Sums of squares for the fully frustrated transverse-field Ising ladder

Each cell n ∈ ℤ has two spins ½, with Pauli matrices (Xₙ, Yₙ, Zₙ) and (X′ₙ, Y′ₙ, Z′ₙ), and

H = Σₙ [−XₙXₙ₊₁ + X′ₙX′ₙ₊₁ − 0.25 XₙX′ₙ − 1.5 (Zₙ + Z′ₙ)].

Bound the ground-state energy per cell, e, by writing H as a constant plus squares.

Bounds are rounded outwards (lower ones down, upper ones up). Gaps come from the printed numbers.

Term by term, e ≥ −5.25. Anticommuting terms do better: (−X₁X₂ − 1.5Z₁)² = 3.25 and (X′₁X′₂ − 1.5Z′₁)² = 3.25, which leaves −0.25X₁X′₁, so e ≥ −√3.25 − √3.25 − 0.25 ≥ −3.856.

A square A†A has a nonnegative mean, and a Pauli string's lies in [−1, 1]. Write ≃ for equality once summed over translates.
A = Z₂ − 7iX′₁Y₂ − 12iY₂X′₂ + 10Y₂Y′₂ has A†A = 294 − 240Z′₂ − 14X′₁X₂ − 24X₂X′₂ + 168X′₁X′₂ ≃ 294 − 240Z′₁ − 24X₁X′₁ − 14X′₁X₂ + 168X′₁X′₂.
B = 6 − 5Z₂ + 2Y₁Y₂ − 3X₂X₃ has B†B = 74 − 60Z₂ + 24Y₁Y₂ − 36X₂X₃ ≃ 74 − 60Z₁ − 36X₁X₂ + 24Y₁Y₂.
C = 9 − 6Z₂ + X′₁X₂ − 9X₁X₂ − 6iY₁X₂ has C†C = 235 − 108Z₁ − 108Z₂ − 18X₁X′₁ + 18X′₁X₂ − 162X₁X₂ − 72Y₁Y₂ ≃ 235 − 216Z₁ − 18X₁X′₁ + 18X′₁X₂ − 162X₁X₂ − 72Y₁Y₂.
The summand of H is then ≃ 0.00595 A†A + 0.0111 B†B + 0.0037 C†C − 3.4402 − 0.0348 Z₁ − 0.072 Z′₁ − 0.0406 X₁X′₁ + 0.0167 X′₁X₂ − 0.001 X₁X₂ + 0.0004 X′₁X′₂, so e ≥ −3.6057, after subtracting the sizes of the leftover strings.

Matrix-product states of bond dimension χ give e ≤ −3.241 (χ = 2) and −3.351 (χ = 4 to 32). From its unrounded means, the best has ⟨A†A⟩ = 22.8, ⟨B†B⟩ = 2.21 and ⟨C†C⟩ = 6.8. With their weights these contribute 0.136 + 0.025 + 0.025 = 0.186 to its excess of about 0.255 over −3.6057, and the leftover strings the rest. The best product state found has −3.130, which puts the correlation energy at about 0.221. Gaps to −3.351 below are fractions of that.

A semidefinite program finds the best squares built from all strings, of limited length, in a window of sites (ordered 1, 1′, 2, …), with leftover terms of H bounded by their size:

most factors | most sites spanned | window | strings | e ≥ | gap | time
1 | 1 | 4 | 13 | −3.615 | 119% | 0.01 s
1 | 1 | 12 | 37 | −3.388 | 17% | 0.02 s
2 | 2 | 4 | 40 | −3.612 | 118% | 0.02 s
2 | 2 | 10 | 112 | −3.393 | 19% | 0.1 s
2 | 3 | 6 | 100 | −3.438 | 39% | 0.1 s
3 | 3 | 4 | 112 | −3.612 | 118% | 0.06 s
3 | 3 | 6 | 208 | −3.438 | 39% | 0.5 s
2 | 3 | 10 | 184 | −3.369 | 8.1% | 0.9 s
3 | 4 | 6 | 397 | −3.438 | 39% | 2 s

So −3.369 ≤ e ≤ −3.351. The lower bound comes from the row (2, 3, 10), by a separate certificate that is not printed. The row (1, 1, 12) falls from −3.388 to −4.439 when the squares may not use X′ₙ anywhere, −4.439 without Xₙ, −4.197 without Yₙ and −4.197 without Y′ₙ. Strings that it uses less were not tested.

uncertified mean | best row's optimum | trial state
XₙXₙ₊₁ | 0.391 | 0.354
X′ₙX′ₙ₊₁ | −0.391 | −0.354
XₙX′ₙ | 0.062 | 0.061
Zₙ | 0.857 | 0.876
Z′ₙ | 0.857 | 0.876
X′ₙXₙ₊₁ | 0.000 | 0.000
YₙYₙ₊₁ | −0.265 | −0.270